Levels of the smeared Cornell potential for strangeonium, bounded by its classical partition function

In the continuum in three dimensions, H = −2∇² + V(r), in GeV and GeV⁻¹, for two quarks of mass 0.5, with V(r) = −0.6 erf(0.5r)/r + 0.18r. Bound the lowest level E for ℓ = 0, 1, 2, 4, 5, 6 and 8, from integrals of the Boltzmann factor e^(−tV). Errors, in brackets, are relative to the kinetic energy.

Bounds are rounded outwards (lower ones down, upper ones up). Errors come from the printed numbers, unless stated otherwise.

Dividing out r^ℓ makes each of these levels a ground state in D = 3 + 2ℓ dimensions. There the classical partition function is Z = cJ/(2t)^(D/2), with J = ∫r^(D−1) e^(−tV) dr and c = 2^(1−D)/Γ(D/2). Golden–Thompson gives e^(−tE) ≤ Z for every t (Symanzik's bound). One can instead bound the kinetic energy by the density's entropy (log-Sobolev), and then use Gibbs' variational principle. That raises the bound to E ≥ (D ln(e/2) − ln Z)/t, which is exact for an oscillator. For comparison, Hardy's inequality gives E ≥ min[V + 0.5(D − 2)²/r²]. From above, ψ = e^(−tV/2) has the energy ⟨V⟩ + 0.5t²⟨V′²⟩, where V′ = 0.18 + 0.6 erf(0.5r)/r² − 0.6e^(−0.25r²)/(√π r). Integrals are enclosed in interval arithmetic, and errors are measured from the middle of a validated node count's interval.

For ℓ = 0, D = 3, c = 1/(2√π) and 0.7490 < E < 0.7491, with a kinetic energy near 0.357.
- Hardy's inequality gives the minimum of V + 0.5/r², at r ≈ 1.6, so E ≥ 0.205 (152%).
- Symanzik, at t = 5.2: J ≈ 7.494 and ln Z ≈ −2.764, so E ≥ 0.531 (61%).
- Log-Sobolev, at t = 4.3: J ≈ 9.8429, so tE is at least about 0.9206 + 2.2064, and E ≥ 0.727 (6.2%). Numerically, Gibbs' step causes 82% of the unrounded error.
- The trial state, at t = 4: ⟨V⟩ ≈ 0.4400 and ⟨V′²⟩ ≈ 0.0498503, so E ≤ 0.839 (25%).

The log-Sobolev bound in the other sectors:
ℓ | c | t | J | ln Z | lower
1 | 1/(12√π) | 5.1 | 74.816 | −4.5482 | 1.192 (4.5%)
2 | 1/(120√π) | 5.8 | 999.68 | −7.0309 | 1.582 (3.2%)
4 | 1/(30240√π) | 6.9 | 567950 | −12.0752 | 2.239 (1.8%)
5 | 1/(665280√π) | 7.3 | 2.2473×10⁷ | −14.4791 | 2.529 (1.5%)
6 | 1/(17297280√π) | 7.7 | 1.0382×10⁹ | −16.9854 | 2.803 (1.3%)
8 | 1/(17643225600√π) | 8.3 | 4.7364×10¹² | −21.6690 | 3.313 (0.92%)

The other two lower bounds, the trial state's upper bound, and the true level with its uncertified kinetic energy:
ℓ | Hardy | Symanzik | trial state | E between | ⟨T⟩
1 | 0.827 (79%) | 0.919 (60%) | 1.302 (18%) | 1.2141 and 1.2142 | 0.492
2 | 1.279 (53%) | 1.245 (59%) | 1.678 (13%) | 1.6011 and 1.6012 | 0.604
4 | 1.989 (33%) | 1.792 (58%) | 2.309 (7.0%) | 2.2531 and 2.2532 | 0.801
5 | 2.296 (28%) | 2.033 (57%) | 2.591 (5.4%) | 2.5424 and 2.5425 | 0.891
6 | 2.582 (24%) | 2.259 (57%) | 2.859 (4.5%) | 2.8152 and 2.8153 | 0.978
8 | 3.11 (19%) | 2.67 (57%) | 3.361 (3.3%) | 3.3234 and 3.3235 | 1.14

Hardy beats Symanzik for ℓ = 2, 4, 5, 6 and 8, but never beats log-Sobolev here.